Weighted Anderson clusters for the spin-(1, 3/2) Heisenberg ladder with unequal diagonals

Each cell n ∈ ℤ has spins aₙ and bₙ of lengths 1 and 3/2 (ħ = 1), and

H = Σₙ [−aₙ·aₙ₊₁ − bₙ·bₙ₊₁ + aₙ·bₙ + 1.5 aₙ·bₙ₊₁ + 0.5 bₙ·aₙ₊₁].

Bound the ground-state energy per cell, e, by sharing each coupling among its copies in a finite cluster, equally and then optimally.

Gaps and percentage ranges come from the printed, rounded bounds, and the ranges are rounded outwards (lower ends down, upper ends up).

If the translates of K add up to H, then e is at least K's lowest level. All bounds are verified and rounded outwards. On the consecutive sites a₁, b₁, a₂, b₂ (written a₁…b₂), equal shares give

K = −a₁·a₂ − b₁·b₂ + (1/2) (a₁·b₁ + a₂·b₂ + b₁·a₂) + (3/2) a₁·b₂.

The lowest sectors of K begin at −4.895 for total spin 0 (3 multiplets), −9.3385 for 1 (7), −8.000 for 2 (8) and −5.917 for 3 (6). So e ≥ −9.339.

On b₁…b₃, equal shares give

K = −a₂·a₃ − (1/2) (b₁·b₂ + b₂·b₃) + (1/2) (a₂·b₂ + a₃·b₃) + (3/2) a₂·b₃ + (1/4) (b₁·a₂ + b₂·a₃).

The lowest sectors of K begin at −6.310 for total spin ½ (15 multiplets), −7.542 for 3/2 (24), −9.047 for 5/2 (24) and −7.854 for 7/2 (18). So e ≥ −9.047.

The lowest multiplet has ⟨b₁·b₂⟩ = 2.193 and ⟨b₂·b₃⟩ = 2.161; ⟨a₂·b₂⟩ = −1.69 and ⟨a₃·b₃⟩ = −1.98; ⟨b₁·a₂⟩ = −1.40 and ⟨b₂·a₃⟩ = −1.85. To first order, moving part of a positive coupling to a copy with a higher mean, or of a negative coupling to a copy with a lower mean, raises the level, though the joint optimum need not follow this for every copy. Optimizing and rounding gives

K = −a₂·a₃ − 0.8 b₁·b₂ − 0.2 b₂·b₃ + 1.1 a₂·b₂ − 0.1 a₃·b₃ + 1.5 a₂·b₃ + 0.8 b₁·a₂ − 0.3 b₂·a₃.

The lowest sectors of K begin at −7.202 for total spin 3/2, −8.823 for 5/2, −8.741 for 7/2 and −8.521 for 9/2. So e ≥ −8.823. This cluster's −8.820 in the table below uses the shares before rounding.

Matrix-product states of bond dimension χ give e ≤ −8.132 (χ = 2), −8.460 (χ = 4), −8.529 (χ = 8), −8.543 (χ = 16) and −8.544 (χ = 32 to 48). For 6 of the 9 clusters tried, picked by their results, the table has the lower bound with equal shares, that level's total spin, and the bound with optimized shares. A gap is the distance to −8.544 as a fraction of |e| ≈ 8.544.

cluster | spins | states | equal shares | total spin | gap | optimized | gap | time
a₁…b₂ | 4 | 144 | −9.339 | 1 | 9.3% | −9.311 | 9.0% | 0.03 s
b₁…b₃ | 5 | 576 | −9.047 | 5/2 | 5.9% | −8.820 | 3.2% | 0.06 s
a₁…b₃ | 6 | 1728 | −8.922 | 3/2 | 4.4% | −8.813 | 3.1% | 0.2 s
a₁…a₄ | 7 | 5184 | −8.938 | ½ | 4.6% | −8.807 | 3.1% | 0.3 s
b₁…b₄ | 7 | 6912 | −8.823 | 3 | 3.3% | −8.673 | 1.5% | 0.5 s
a₁…b₄ | 8 | 20736 | −8.793 | 2 | 2.9% | −8.672 | 1.5% | 5 s

So −8.672 ≤ e ≤ −8.544. The lower bound comes from the row a₁…b₄, by a separate certificate that is not printed. On a₁…b₃ optimizing gains 0.109. With the rest kept equal, reweighting aₙ·aₙ₊₁ and bₙ·bₙ₊₁ alone recovers 37% of the unrounded gain; aₙ·bₙ alone, 48%; aₙ·bₙ₊₁ alone, under 0.1%; bₙ·aₙ₊₁ alone, 7% (separate gains need not add up).

On a₁…b₄, the rounded shares below, listed from left to right, prove e ≥ −8.676. This cluster's −8.672 in the table above uses the shares before rounding. At the optimum, some state of the lowest level gives all copies of a term one mean. The means are uncertified.

term | copies' means at equal shares | new shares | common mean at the optimum | trial state
aₙ·aₙ₊₁ | 0.95, 0.94, 1.00 | 0.15, −1.14, −0.01 | 0.970 | 0.949
bₙ·bₙ₊₁ | 2.23, 2.15, 2.18 | 0.22, 0.07, −1.29 | 2.207 | 2.172
aₙ·bₙ | −1.87, −1.74, −1.75, −2.01 | 0.05, 0.79, 0.08, 0.08 | −1.804 | −1.797
aₙ·bₙ₊₁ | −2.00, −1.92, −2.02 | 0.06, 1.13, 0.31 | −1.918 | −1.903
bₙ·aₙ₊₁ | −1.67, −1.53, −1.78 | 0.59, 0, −0.09 | −1.628 | −1.545

The classical energy is −7.75, so fluctuations deepen it by 10.2 to 11.9%. Linear spin-wave theory gives −8.5003, above [−8.672, −8.544].

With coupling J on bₙ·aₙ₊₁, the cluster b₁…b₃ has these rounded best shares. The upper bounds use χ ≤ 16.

J | equal-share bound | shares of bₙ·bₙ₊₁ | aₙ·bₙ | bₙ·aₙ₊₁ | e ≥ | e ≤
0.25 | −8.649 | −0.5, −0.5 | 1, 0 | 0.5, −0.25 | −8.424 | −8.167
0.75 | −9.462 | −1.1, 0.1 | 1.2, −0.2 | 1, −0.25 | −9.249 | −8.939
1 | −9.892 | −0.5, −0.5 | 1.1, −0.1 | 1.2, −0.2 | −9.691 | −9.350
1.5 | −10.788 | 0.55, −1.55 | 1.15, −0.15 | 1.4, 0.1 | −10.602 | −10.214